Moment hierarchy for the transverse-field Ising antiferromagnet on a bond-depleted face-centred cubic lattice, J = (1, 1, 1), h = 1.5

Spins 1/2 with Pauli matrices X, Y, Z sit on an infinite face-centred cubic lattice with 1/6 of its bonds removed. Its 3D cell has three sites (A1 to A3), and A2(0,−1,0) is A2 shifted by (0,−1,0) cells. Each cell's 15 bonds form three symmetry classes:
class 1, J₁ = 1: A1–A2, A1–A2(0,−1,0), A1–A3(−1,0,1), A1–A3(0,−1,1), A2–A3, A2–A3(−1,0,0) (making a connected net)
class 2, J₂ = 1: A1–A1(1,0,0), A2–A2(1,−1,0), A3–A3(0,1,0) (making chains)
class 3, J₃ = 1: A1–A1(0,1,0), A1–A1(1,−1,0), A2–A2(1,0,0), A2–A2(0,1,0), A3–A3(1,0,0), A3–A3(1,−1,0) (making sheets)
H = Σ J ZᵢZⱼ − h Σ Xᵢ counts each bond once, with h = 1.5. Bound the ground-state energy per site, e.

Bounds and proved ranges are rounded outwards (lower ends down, upper ends up), and a tiny safety margin can shift even round values. Gaps and percentages come from the printed numbers.

Let z₁, z₂, z₃ be the means of ⟨ZZ⟩ over each class and x that of ⟨X⟩ over the sites. Then e = 2z₁ + z₂ + 2z₃ − 1.5 x. A site's X term anticommutes with its half of its bonds, of norm 5. Their squares add, so e ≥ −√(1.5² + 5²) ≥ −5.2202.

Any state bounds e from above. These repeat a unit along the given cell vectors, perhaps with commuting or disjoint gates on top, so that interval arithmetic can evaluate them on the infinite lattice.
optimized unit | repeated by | e ≤
nine unentangled spins | (1,1,0) (1,−2,0) (0,0,1) | −2.3166
nine spins with 45 commuting gates exp(−iθSᶻSᶻ), one a bond, in local axes | (1,1,0) (1,−2,0) (0,0,1) | −2.3440
one 9-site cluster | (1,1,0) (1,−2,0) (0,0,1) | −2.3273
one 9-site cluster joined by two 4-site gates | (1,1,0) (1,−2,0) (0,0,1) | −2.3347

The matrix ⟨P†Q⟩ over any list of operators is positive semidefinite in every state. A ground state averaged over symmetries keeps its energy, so entries can be equated under translations and 6 point operations, and many vanish or coincide by spin symmetries and time reversal. Optimizing over the remaining entries, or moments, is a semidefinite program, whose dual certificate is verified in interval arithmetic. The list is centred on A1, with 1 included, and reach is the sum of an operator's sites' distances from the centre, in bonds. For example, with A1, A2, A1(1,0,0), A1(0,1,0) as sites 0 to 3, the matrix's real part includes
P \ Q | Z₀ | Z₁ | Z₂ | Z₃ | iY₀
Z₀ | 1 | z₁ | z₂ | z₃ | x
Z₁ | z₁ | 1 | ⟨Z₁Z₂⟩ | z₁ | 0
Z₂ | z₂ | ⟨Z₁Z₂⟩ | 1 | z₃ | 0
Z₃ | z₃ | z₁ | z₃ | 1 | 0
iY₀ | x | 0 | 0 | 0 | 1

rung | operators added (how many) | moments | e ≥ | relative gap to −2.3440 | uncertified z₁, z₂, z₃, x | seconds
1 | X, Y, Z to reach 1 (33); H's own bond strings to reach 1 (10) | 86 | −2.7979 | 19% | −0.44, −0.45, −0.43, 0.39 | <0.1
2 | H's own bond strings to reach 2 (22) | 173 | −2.6611 | 14% | −0.35, −0.39, −0.30, 0.64 | <0.1
3 | other Pauli strings on bonds to reach 1 (80) | 368 | −2.5070 | 7.0% | −0.34, −0.42, −0.25, 0.61 | 0.1
4 | X, Y, Z to reach 2 (141); H's own bond strings to reach 3 (88); other Pauli strings on bonds to reach 2 (176) | 4179 | −2.4381 | 4.0% | −0.33, −0.39, −0.26, 0.58 | 15

Starting from rung 3's −2.5070, each group of operators is either dropped or extended by one shell, and the extensions' gains were used to choose rung 4:
operators | e ≥ if dropped | next reach (how many) | moments | e ≥ if extended
X, Y, Z | −2.5664 | 2 (141) | 1419 | −2.4577
H's own bond strings | −2.7590 | 3 (88) | 1403 | −2.4786
other Pauli strings on bonds | −2.6611 | 2 (176) | 1606 | −2.4843
Dropping H's own bond strings costs most, 0.252 or 155% of that rung's gap. Of the extensions that were run, that of X, Y, Z gains most, 0.0493 or 30% of that rung's gap.

Rung 4 raises the −5.2202 found by hand to −2.4381, with a separate certificate that isn't printed. So −2.4381 ≤ e ≤ −2.3440, which is 0.0274 to 0.1215 below the unentangled state's −2.3166. Minimizing and maximizing a mean under rung 3 and e ≤ −2.3440 bounds it too.
symmetry-averaged mean | rung 4, uncertified | best trial state | proved range
z₁ | −0.328 | −0.299 | −0.463 to −0.200
z₂ | −0.391 | −0.299 | −0.867 to −0.085
z₃ | −0.261 | −0.299 | not run
x | 0.580 | 0.565 | 0.317 to 0.818
ZZ on A1–A2(−1,0,0) (2 steps) | 0.548 | not run | 0.003 to 0.845
ZZ on A1–A3(0,0,1) (2 steps) | 0.548 | not run | 0.003 to 0.845
ZZ on A1–A2(−2,0,0) (3 steps) | −0.289 | not run | not run
ZZ on A1–A3(−2,0,0) (3 steps) | −0.252 | not run | not run

At other values of h, rung 3 and a state with commuting gates, its repeating unit and angles chosen afresh for each row, give these bounds, beside the rung's uncertified means:
h | e ≥ | e ≤ | relative gap | z₁ | z₂ | z₃ | x | ZZ on A1–A2(−1,0,0)
0 | −2.0001 | −1.6666 | 20% | −0.50 | −1.00 | 0.00 | 0.00 | 0.50
0.5 | −2.0387 | −1.8537 | 10% | −0.49 | −0.95 | −0.01 | 0.18 | 0.49
1 | −2.2230 | −2.0799 | 6.9% | −0.38 | −0.54 | −0.21 | 0.51 | 0.62
2 | −2.8304 | −2.6452 | 7.0% | −0.31 | −0.36 | −0.25 | 0.68 | 0.55
2.5 | −3.1866 | −2.9835 | 6.8% | −0.28 | −0.31 | −0.23 | 0.74 | 0.48
3.5 | −3.9827 | −3.7748 | 5.5% | −0.21 | −0.23 | −0.19 | 0.84 | 0.35